Stability against breakup of charges (−1, +4, −1, −1, −1) of masses (10, 1.5, 1.5, 1.5, 1)

Five point charges move in continuous three-dimensional space, with H = Σ pᵢ²/2mᵢ + Σᵢ<ⱼ qᵢqⱼ/rᵢⱼ and ħ = 1. Particles 1 to 5 have charges −1, +4, −1, −1, −1 and masses 10, 1.5, 1.5, 1.5, 1. E is the bottom of the spectrum, at zero total momentum, with identical particles symmetric in space. Labels such as 12 name groups of particles. Is there a bound state, and by how much?

All bounds are rounded outwards (lower ones down, upper ones up). Percentages come from the printed numbers and, except the first trial function's, are rounded down.

By the HVZ theorem the continuum starts at the lowest breakup into two fragments. A trial energy proves binding only against lower bounds on those. A fragment with no attraction counts as 0, and a pair with attraction −g/r and ν = 1/mᵢ + 1/mⱼ has −g²/(2ν). Triples are bounded below by a verified local energy (Barta) or by their pairs, and quadruples by a splitting into triples. Upper bounds come from Gaussians or from their own breakups. Rounded outwards:
12: g = 4, ν = 23/30, energy [−10.4348, −10.4347]
23, 24: g = 4, ν = 4/3, energy −6
25: g = 4, ν = 5/3, energy −4.8
123, 124: [−15.2796, −15.2566], at least 46% below its pair 12
125: [−14.0713, −14.0468], at least 34% below its pair 12
234: [−10.6130, −10.5854], at least 76% below its pair 23
235, 245: [−9.4892, −9.4701], at least 57% below its pair 23
1234: [−18.6198, −18.2764]
1235, 1245: [−17.6019, −17.3251]
2345: [−12.8541, −12.6791]

The breakups, up to symmetry, are:
fragments | their charges | energy
1234 + 5 | +1, −1 | [−18.6198, −18.2764]
1235 + 4 | +1, −1 | [−17.6019, −17.3251]
123 + 45 | +2, −2 | [−15.2796, −15.2566]
125 + 34 | +2, −2 | [−14.0713, −14.0468]
2345 + 1 | +1, −1 | [−12.8541, −12.6791]
234 + 15 | +2, −2 | [−10.6130, −10.5854]
345 + 12 | −3, +3 | [−10.4348, −10.4347]
235 + 14 | +2, −2 | [−9.4892, −9.4701]
135 + 24 | −3, +3 | −6
134 + 25 | −3, +3 | −4.8
1345 + 2 | −4, +4 | 0
The lowest is 1234 + 5. If the lowest breakup has oppositely charged fragments, their 1/r tail binds them. Here every breakup is of that type. So the system is bound whatever a trial function gives.

A first trial function is exp(−Σ aᵢⱼrᵢⱼ²), with a₁₂ = 7.3, a₂₃ = a₂₄ = 1.2, a₂₅ = 0.22 and the rest zero. Its kinetic energy is (3/2)Σaν ≈ (3/2)(7.3 × 23/30 + 2 × 1.2 × 4/3 + 0.22 × 5/3) ≈ 13.75. Each ⟨1/r⟩ is √(8/(πΩ)), where Ω is the pair's resistance in a network of conductances aᵢⱼ: Ω₁₂ = 0.1370, Ω₁₃ = Ω₁₄ = 0.9703, Ω₁₅ = 4.682, Ω₂₃ = Ω₂₄ = 0.8333, Ω₂₅ = 4.545, Ω₃₄ = 1.667, Ω₃₅ = Ω₄₅ = 5.379. The potential energy is −4 × 4.311 + 2 × 1.620 + 0.7375 − 8 × 1.748 − 4 × 0.7485 + 1.236 + 2 × 0.6880 ≈ −27.63. The total, about −13.88, is 25% short of −18.6198.

Sums of such Gaussians, symmetrized and with every aᵢⱼ locally optimized as a random search adds terms, under a growing cap on their widths, give in ball arithmetic the upper bounds U. Margins are relative, and rounded down.
Gaussians | U | margin below −18.6198 | below −18.2764 (no proof) | seconds
1 | −16.28 | −12.6% | −11.0% | 0.03
4 | −18.42 | −1.08% | 0.785% | 0.2
12 | −18.93 | 1.66% | 3.57% | 0.7
35 | −19.0710 | 2.42% | 4.34% | 2.7
100 | −19.0984 | 2.57% | 4.49% | 9.3
300 | −19.1022 | 2.59% | 4.51% | 46

U first passes −18.6198 with 12 Gaussians. The system is bound, by at least 0.482. A separate splitting of H into triples gives E ≥ −19.894, so the binding energy is at most 1.62.

In the last trial state (⟨1/r⟩ is rounded so as to raise the energy, and ⟨r⟩ is uncertified):
pairs | qᵢqⱼ | ⟨1/r⟩ | ⟨r⟩ | ⟨r⟩ of the pair alone
12 | −4 | 5.3771 | 0.276 | 0.288
13, 14 | +1 | 2.3294 | 0.603 | –
15 | +1 | 1.4794 | 1.02 | –
23, 24 | −4 | 2.5618 | 0.599 | 0.500
25 | −4 | 1.5588 | 1.02 | 0.625
34 | +1 | 1.5946 | 0.844 | –
35, 45 | +1 | 1.1510 | 1.20 | –